Delsarte–Yudin and Cohn–Woo three-point bounds for 43 particles on the sphere S¹³ with the exponential repulsion exp(−1.5r)

N = 43 classical particles lie on the unit sphere in ℝ¹⁴, and r is the chord between two. The energy E sums exp(−1.5r) over all 903 pairs, and E₀ is its minimum.

Bounds are rounded outwards (lower ones down, upper ones up). The percentages that pairs and triples leave or close come from the printed bounds.

Write exp(−1.5r) as f(t), with t = x·y = 1 − r²/2. The zonal polynomials of S¹³ are P₁ = t, P₂ = (14t² − 1)/13, P₃ = (16t³ − 3t)/13, P₄ = (96t⁴ − 32t² + 1)/65, … By the addition theorem, each structure factor S_k = 1 + (2/43) Σ_pairs P_k(t) is a sum of squares. For h = Σ c_k P_k,
E = 924.5 c₀ − 21.5 h(1) + Σ_pairs (f − h) + 21.5 Σ_(k≥1) c_k S_k,
so E₀ ≥ 924.5 c₀ − 21.5 h(1) if h ≤ f and c₁, c₂, … ≥ 0.

Where should h touch f? The uniform moments are ⟨t^j⟩ = 0, 1/14, 0, 3/224, … If S₁ to S_m vanished, a particle's 42 partners would have Σ t^j = 43⟨t^j⟩ − 1 = −1, 29/14, −1, −95/224, … up to j = m. Rule m, the Gauss or Radau quadrature for these sums, puts w partners at each root t of a polynomial. As f's derivatives are nonnegative, its Hermite interpolant there is an h ≤ f. Each has c_k ≥ 0, and proves E₀ ≥ 21.5 Σ w f. The last column is the rule's own 1 + Σ w P_(m+1)(t), which no real configuration can make negative. All entries are calculated from the unrounded t and w.
m | polynomial | t (w) | f(t) | lower bound | S_(m+1)
1 | 42t + 1 | −0.024 (42) | 0.1169 | 105.56 | −2.2
2 | (t + 1)(574t − 15) | −1 (2.04), 0.026 (39.96) | 0.04979, 0.1233 | 108.078 | −1.3
3 | 392t² + 182t − 15 | −15/28 (6.59), 1/14 (35.41) | 0.07216, 0.1295 | 108.808 | 1.4
At m = 4, the rule has a root outside (−1, 1). Rule 3 has S₅ = 1.3, S₆ = 0.80, S₇ = 0.94, S₈ = 1.1, S₉ = 1.0, and nothing negative up to k = 16, so by duality those degrees add nothing.

For an explicit h of degree 3, round the nodes to −0.5, −0.5, 0.1, 0.1 (doubled where h is tangent). Calculated unrounded and shown to 7 decimals, f's divided differences are
order 0: 0.0744166, 0.0744166, 0.1336593, 0.1336593
order 1: 0.0644467, 0.0987378, 0.1494357
order 2: 0.057152, 0.0844963
order 3: 0.045574
h = 0.0744166 + 0.0644467(t + 0.5) + 0.057152(t + 0.5)² + 0.045574(t + 0.5)²(t − 0.1)
= 0.1197886 + 0.1284347t + 0.0981685t² + 0.045574t³
= 0.1268006 + 0.1369798 P₁ + 0.0911565 P₂ + 0.0370288 P₃.
Here f − h = (t + 0.5)²(t − 0.1)² f⁽⁴⁾(ξ)/24 ≥ 0, h(1) = 0.391966 and E₀ ≥ 108.79.

Could real particles follow rule 3? Call its shells A, B. The polynomials ℓ_a = Σ ℓ_ak P_k that are 1 on shell a and 0 on the others are 0.1176 − 1.6471 P₁, 0.8824 + 1.6471 P₁. Sums of their products would be uniform averages, so a pair in shell c, at t, would carry 43 Σ ℓ_ak ℓ_bk P_k(t)/n_k − ℓ_a(1)δ_bc − ℓ_b(1)δ_ac triangles with the other sides a and b, where n_k = 1, 14 counts harmonics. The table uses the unrounded t and ℓ.
ab on c | Gram determinant | count
AA on A | −0.168 | −0.81
AB on A | 0.462 | 6.398
BB on A | 0.697 | 29.014
AA on B | 0.462 | 1.19
AB on B | 0.697 | 5.398
BB on B | 0.985 | 29.014
The count is negative for AA on A. About one particle, each of its B partners would see others at azimuthal cosines −0.544 (×5.398), 0.067 (×29.014), so (from the unrounded values) their structure factors on S¹² would start 0, 0, 0.18, 1.41, 1.29, 0.8.

For three distinct particles x, y, z let u = x·y, v = x·z, p = y·z − uv and q = (1 − u²)(1 − v²). The zonal polynomials of the azimuths about x become Q₀ = 1, Q₁ = p, Q₂ = (13p² − q)/12, Q₃ = (5p³ − pq)/4, Q₄ = (85p⁴ − 30p²q + q²)/56, Q₅ = (323p⁵ − 170p³q + 15pq²)/168, … Averaged over triples, M_k[i, j] = 41⟨u^i v^j Q_k⟩ + ⟨u^(i+j) (1 − u²)^k⟩ is positive semidefinite, by the same addition theorem, and the Gram determinant requires q ≥ p². A semidefinite program adds this up to total degree D, and interval arithmetic verifies its bound.
D | moments | nearest shells t (w) with w > 0.06, uncertified | lower bound | seconds
6 | 22 | −1 (0.1), −0.53 (6.4), 0.0008 (7.7), 0.09 (27.8) | 108.826 | 0.1
8 | 40 | −0.63 (3.7), −0.25 (5.3), 0.08 (32.7), 0.42 (0.3) | 108.8990 | 0.3
10 | 66 | −0.64 (3.7), −0.31 (1.4), −0.01 (24.8), 0.17 (12) | 108.9165 | 0.4
12 | 101 | −0.62 (4.3), 0 (29.6), 0.21 (8.1) | 108.9218 | 3.6
14 | 146 | −0.62 (4.3), 0 (29.6), 0.21 (8.1) | no gain | 4.9
16 | 203 | −0.62 (4.3), 0 (29.6), 0.21 (8.1) | no gain | 9.8

The best of 1000 numerical descents has, numerically, 4 kinds of site (16 + 12 + 10 + 5). Its pairs lie at t = −0.820 (×10), −0.746 (×12), −3/5 (×40), −0.507 (×12), −0.496 (×20), −1/4 (×10), 0 (×612), 0.014 (×6), 0.160 (×20), 1/5 (×80), 0.205 (×40), 0.239 (×12), 0.254 (×24), 0.344 (×5), where f = 0.05718, 0.06060, 0.06834, 0.07396, 0.07467, 0.09332, 0.1199, 0.1217, 0.1431, 0.1500, 0.1508, 0.1572, 0.1600, 0.1794 (at the unrounded t). Its verified energy gives 108.9218 ≤ E₀ ≤ 108.9552. Random positions average 115.468, so the correlation energy (the amount that the upper bound saves) is 6.513. Pairs alone leave 2.3% of the correlation energy. Triples close 12.2% of that at D = 6, 61.8% at D = 8, 73.7% at D = 10, 77.3% at D = 12, 77.3% at D = 14 and 77.3% at D = 16, leaving 0.51%.

At D = 8 the gain over pairs (uncertified) falls to 53% without M₀, 19% without M₁ and 50% without M₂. It stays above 95% without any one of q ≥ p², M₃ and M₄. At D = 12, S₁ to S₅ are 0, 0.0010, 0, 1.7, 1.0 in the relaxed optimum (where 0 means under 10⁻⁴) and 0, 0.0059, 0.0014, 1.7, 0.94 in the trial. On the trial, the certificate's slack comes from penalized triangles (43%), M₂ (31%), M₃ (17%) and smaller terms (9%). No pair's slack can exceed the gap, so interval bounds on it show that a ground state has every r ≥ 0.22.